Nine strictly correlated dipoles in a dome-shaped dot

In the continuous plane, nine dipoles have a density ρ ∝ (1 − r²/4)^(3/2) for r < 2. Pairs at distance d repel with w = 1/d³. V is the least mean repulsion of any plan, a joint distribution of the 9 positions with density ρ.

Bounds on V are rounded outwards (lower ones down, upper ones up), and percentages come from the printed numbers unless stated otherwise.

A first bound uses only ∫r²ρ = 9·(8/7) = 72/7. As Σ_{i<j} d² = 9Σ|r_i|² − |Σr_i|², the mean d² of the 36 pairs is at most (1/4)·(72/7) ≈ 2.57, and since w is falling and convex in d², V is at least 36 times w at that d²: V ≥ 8.7.

Upper bounds. The mean number N(r) within r is 1, 2, … at r = 0.429, 0.619, 0.774, 0.915, 1.05, 1.19, 1.34, 1.53. Cut ρ into 1800 thin annuli of equal weight, deal them into 200 equally likely configurations, optimize each one's angles and rotate it at random. Placing dipoles at N(r) = t, 1 + t, 2 + t, … for 0 < t < 1 gives V ≤ 24.301, the zigzag t, 2 − t, 2 + t, 4 − t, 4 + t, … gives 23.602, and annealing the deal gives 23.352 (6 s).

Lower bounds. Suppose w ≥ g = u(r) + u(r′) + Σ_{l≤L} K_l(r, r′) cos lθ at all radii and mutual angles θ, where each kernel K_l is positive semidefinite. Summed over all pairs and self-pairs, its term is a sum of squared multipole moments, which average at least those of ρ (zero for l > 0). So V ≥ 8∫ρu + ½∬ρρK₀ − ½Σ∫ρK_l(r, r). A semidefinite program finds g in 18 radial splines, and interval arithmetic checks it everywhere, lowering it slightly where needed. Gaps to the best plan are relative to its repulsion:
L | unknowns | V ≥ | gap | time | g at r = r′ = 0.98
0 | 171 | 8.965 | 62% | 5 s | 0.133
1 | 342 | 16.510 | 29% | 6 s | 0.363 + 0.388 cos θ
2 | 513 | 20.643 | 12% | 6 s | 0.673 + 0.914 cos θ + 0.373 cos 2θ
3 | 684 | 22.587 | 3.3% | 9 s | 0.987 + 1.429 cos θ + 0.740 cos 2θ + 0.272 cos 3θ
4 | 855 | 23.140 | 0.91% | 11 s | 1.198 + 1.750 cos θ + 1.006 cos 2θ + 0.446 cos 3θ + 0.124 cos 4θ
6 | 1197 | 23.204 | 0.63% | 14 s | 1.265 + 1.856 cos θ + 1.093 cos 2θ + 0.513 cos 3θ + 0.171 cos 4θ + 0.027 cos 5θ
8 | 1539 | 23.209 | 0.61% | 17 s | 1.268 + 1.860 cos θ + 1.093 cos 2θ + 0.517 cos 3θ + 0.173 cos 4θ + 0.029 cos 5θ + 0.001 cos 6θ + 0.002 cos 7θ + 0.004 cos 8θ
12 | 2223 | 23.213 | 0.60% | 26 s | 1.266 + 1.856 cos θ + 1.088 cos 2θ + 0.513 cos 3θ + 0.174 cos 4θ + 0.029 cos 5θ + 0.002 cos 7θ + 0.005 cos 8θ + 0.001 cos 9θ
Terms of g under 0.0005 in size are left out.

So 23.213 ≤ V ≤ 23.352. What follows is uncertified. In the best plan, multipole fluctuations account for 4% of the unrounded gap (l = 0), 14% (l = 1), 5% (l = 2), 4% (l = 3), 4% (l = 4) and 4% (l = 5). The rest is any other l, w − g on the plan's pairs, and discretization.

The bound's derivative approximates the Kantorovich potential v = δV/δρ; a trap −v would balance the repulsion. The last three columns are averages over the best plan, for a dipole at r and for the count within r:
r | N(r) | ρ | v − v(1.8) | outward force | distance to nearest neighbour | count's variance
0.19 | 0.20 | 1.8 | 12.5 | 3.7 | 0.79 | 0.16
0.33 | 0.60 | 1.7 | 11.8 | 5.7 | 0.81 | 0.24
0.52 | 1.44 | 1.6 | 10.4 | 8.3 | 0.81 | 0.27
0.67 | 2.32 | 1.5 | 8.90 | 9.8 | 0.82 | 0.47
0.8 | 3.18 | 1.4 | 7.46 | 12 | 0.82 | 0.16
0.92 | 4.03 | 1.3 | 6.12 | 11 | 0.83 | 0.31
1 | 4.62 | 1.2 | 5.26 | 11 | 0.86 | 0.39
1.2 | 6.05 | 0.92 | 3.35 | 8.8 | 0.89 | 0.05
1.3 | 6.72 | 0.79 | 2.55 | 7.8 | 0.91 | 0.48
1.4 | 7.33 | 0.65 | 1.86 | 6.6 | 0.96 | 0.34
1.6 | 8.30 | 0.39 | 0.764 | 4.7 | 1.1 | 0.21
1.8 | 8.86 | 0.15 | 0 | 3.3 | 1.1 | 0.12

How closely the rounded series for g follow w at r = r′ = 0.98:
θ | w | L = 1 | L = 2 | L = 4 | L = 12
15° | 59.723 | 0.738 | 1.879 | 4.137 | 4.455
30° | 7.660 | 0.699 | 1.651 | 3.155 | 3.301
45° | 2.370 | 0.637 | 1.319 | 1.996 | 2.028
60° | 1.062 | 0.557 | 0.944 | 1.062 | 1.062
75° | 0.589 | 0.463 | 0.587 | 0.526 | 0.553
90° | 0.376 | 0.363 | 0.300 | 0.316 | 0.357
105° | 0.266 | 0.263 | 0.113 | 0.251 | 0.264
120° | 0.204 | 0.169 | 0.030 | 0.204 | 0.203
150° | 0.147 | 0.027 | 0.068 | 0.123 | 0.140
180° | 0.133 | −0.025 | 0.132 | 0.132 | 0.132

Each program's dual is a relaxed pair distribution. In any plan 9 + 2⟨Σ_{i<j} cos lθ⟩ is a mean square, but these distributions need to keep it nonnegative only for l ≤ L:
l | L = 1 | L = 2 | L = 4 | L = 12 | plan
1 | 0.4 | 0.1 | 0.04 | 0.1 | 0.2
2 | −57 | 2.2 | 1.1 | 0.8 | 0.6
3 | 31 | −46 | 3 | 4 | 4
4 | 64 | 37 | 1.2 | 1.6 | 1.8
5 | −25 | 10 | −15 | 0.8 | 1.0
6 | −29 | 43 | 45 | 26 | 31

Some of the plan's configurations, as radii and angles from the outermost, with their repulsion before rounding:
1.9 at 0°, 1.4 at 74°, 1.4 at 152°, 1.0 at 260°, 0.89 at 320°, 0.86 at 200°, 0.75 at 28°, 0.66 at 113°, 0.14 at 265°: repulsion 22.9
1.7 at 0°, 1.5 at 142°, 1.3 at 71°, 1.1 at 251°, 0.97 at 313°, 0.85 at 191°, 0.68 at 22°, 0.59 at 114°, 0.23 at 266°: repulsion 23.3
1.7 at 0°, 1.4 at 136°, 1.2 at 67°, 1.2 at 247°, 1.0 at 309°, 0.87 at 187°, 0.65 at 16°, 0.53 at 112°, 0.30 at 261°: repulsion 23.4
1.6 at 0°, 1.4 at 130°, 1.2 at 243°, 1.1 at 64°, 1.0 at 306°, 0.91 at 184°, 0.61 at 10°, 0.50 at 112°, 0.36 at 254°: repulsion 23.4
1.7 at 0°, 1.3 at 125°, 1.3 at 238°, 1.1 at 60°, 1.1 at 302°, 0.88 at 181°, 0.63 at 2°, 0.43 at 107°, 0.41 at 255°: repulsion 23.5